Heisenberg network of six spins with a mode that reaches one spin

With Pauli matrices X, Y, Z, and no cut-off on the quanta, whose energy is the unit,
H = h + a†a + gV(a + a†), g = 0.8,
h = 0.25(X₁ + X₂ + X₃ + X₄ + X₅ + X₆) + 0.5(X₁X₂ + Y₁Y₂ + Z₁Z₂ + X₁X₃ + Y₁Y₃ + Z₁Z₃ + X₁X₅ + Y₁Y₅ + Z₁Z₅ + X₁X₆ + Y₁Y₆ + Z₁Z₆ + X₂X₃ + Y₂Y₃ + Z₂Z₃ + X₂X₄ + Y₂Y₄ + Z₂Z₄ + X₂X₅ + Y₂Y₅ + Z₂Z₅ + X₂X₆ + Y₂Y₆ + Z₂Z₆ + X₃X₄ + Y₃Y₄ + Z₃Z₄ + X₃X₅ + Y₃Y₅ + Z₃Z₅ + X₃X₆ + Y₃Y₆ + Z₃Z₆ + X₄X₅ + Y₄Y₅ + Z₄Z₅ + X₄X₆ + Y₄Y₆ + Z₄Z₆ + X₅X₆ + Y₅Y₆ + Z₅Z₆),
V = Z₃.
Enclose the lowest energy E.

Bounds, which may include a small safety margin, are rounded outwards (lower ones down, upper ones up). Gaps come from the printed numbers.

h has the lowest level −5.000. With |A|² = A†A, dropping |a + gV|² leaves h − 0.64V² ≥ −5.640, where
V² = 1.
The bound ignores the commutators
C = [h, V] = −0.5iY₃ − i(X₁Y₃ − Y₁X₃ + X₂Y₃ − Y₂X₃ − X₃Y₄ + Y₃X₄ − X₃Y₅ + Y₃X₅ − X₃Y₆ + Y₃X₆),
D = [V, C] = −X₃ − 2(X₁X₃ + Y₁Y₃ + X₂X₃ + Y₂Y₃ + X₃X₄ + Y₃Y₄ + X₃X₅ + Y₃Y₅ + X₃X₆ + Y₃Y₆),
C†C = 10.25 + X₁ + X₂ + X₄ + X₅ + X₆ + 2(X₁X₂ + Y₁Y₂ − Z₁Z₃ + X₁X₄ + Y₁Y₄ + X₁X₅ + Y₁Y₅ + X₁X₆ + Y₁Y₆ − Z₂Z₃ + X₂X₄ + Y₂Y₄ + X₂X₅ + Y₂Y₅ + X₂X₆ + Y₂Y₆ − Z₃Z₄ − Z₃Z₅ − Z₃Z₆ + X₄X₅ + Y₄Y₅ + X₄X₆ + Y₄Y₆ + X₅X₆ + Y₅Y₆).

Eigenstates have ⟨[H, Va]⟩ = ⟨(C − V)a − gV²⟩ = 0. Adding cg times this and its adjoint turns the square into |a + g(1 − c)V − gcC|², and leaves h − g²[(1 + c²)V² − c(1 − c)D + c²C†C]. Its lowest level, a lower bound on E for any c, is at least −5.445 at c = 0.1, −5.392 at 0.15, −5.369 at 0.2, −5.374 at 0.25 and −5.409 at 0.3 (near the best of eleven values tried, 10 ms in all). For c = 0.2 the operator is
h − 0.6656V² + 0.1024D − 0.0256C†C = −0.928 + 0.2244(X₁ + X₂ + X₄ + X₅ + X₆) + 0.1476X₃ + 0.4488(X₁X₂ + Y₁Y₂ + X₁X₅ + Y₁Y₅ + X₁X₆ + Y₁Y₆ + X₂X₄ + Y₂Y₄ + X₂X₅ + Y₂Y₅ + X₂X₆ + Y₂Y₆ + X₄X₅ + Y₄Y₅ + X₄X₆ + Y₄Y₆ + X₅X₆ + Y₅Y₆) + 0.5(Z₁Z₂ + Z₁Z₅ + Z₁Z₆ + Z₂Z₄ + Z₂Z₅ + Z₂Z₆ + Z₄Z₅ + Z₄Z₆ + Z₅Z₆) + 0.2952(X₁X₃ + Y₁Y₃ + X₂X₃ + Y₂Y₃ + X₃X₄ + Y₃Y₄ + X₃X₅ + Y₃Y₅ + X₃X₆ + Y₃Y₆) + 0.5512(Z₁Z₃ + Z₂Z₃ + Z₃Z₄ + Z₃Z₅ + Z₃Z₆) − 0.0512(X₁X₄ + Y₁Y₄).

The adiabatic bound works with the coordinate q = (a + a†)/2 instead. The zero-point energy of an oscillator of frequency κ gives a†a ≥ (1 − κ²)q² − (1 − κ)/2, and what is left can be minimized at each q. The lowest level of h + 1.6qV is concave in q, so it lies above its chords, and its slope is at most 1.6 in size. At q = 0, ±0.2, …, ±1 it is at least −5.001, −5.054, −5.198, −5.405, −5.649, −5.917. With κ = 0.45 the worst piece is −4.577 − 1.34q + 0.7975q² − 0.275, at q ≈ 0.840, so E ≥ −5.415. A finer and wider grid gives −5.413 at κ = 0.4, and a coherent state at q = 0.55 gives E ≤ −5.045.

Ritz gives −5.205 with 1 quantum, −5.247 with 2 and −5.25941 with 4. From below, E ≥ x if every 64×64 pivot Fₙ = h + n − x − (n + 1)g²VFₙ₊₁⁻¹V is positive, where a completed square shows Fₙ ≥ n/2 for large n. With that and Ritz at 16 quanta, E is in [−5.2596784, −5.2596783] (60 ms). Relative to the shift from h's level (≈ 0.260) the gaps are 146% (square), 42% (commutator) and 59% (adiabatic).

uncertified means | h | D | C†C
lowest level at c = 0 | −5.00 | 4.00 | 4.25
at c = 0.2 | −5.00 | 3.90 | 4.15
Ritz state, with ⟨a†a⟩ ≈ 0.18 | −4.82 | 3.22 | 4.15

As g varies, with the lower bounds on the left:
g | square | commutator (c) | adiabatic (κ) | E | coherent state
0.2 | −5.040 | −5.023 (0.2) | −5.024 (0.96) | [−5.014, −5.013] | −4.999
0.4 | −5.160 | −5.092 (0.2) | −5.091 (0.82) | [−5.057, −5.056] | −4.999
0.6 | −5.360 | −5.207 (0.2) | −5.214 (0.65) | [−5.136, −5.135] | −4.999
0.8 | −5.640 | −5.369 (0.2) | −5.413 (0.4) | [−5.260, −5.259] | −5.045
1.2 | −6.440 | −5.844 (0.2) | −6.108 (0.2) | [−5.750, −5.749] | −5.653
1.6 | −7.560 | −6.808 (0.1) | −7.182 (0.1) | [−6.724, −6.723] | −6.706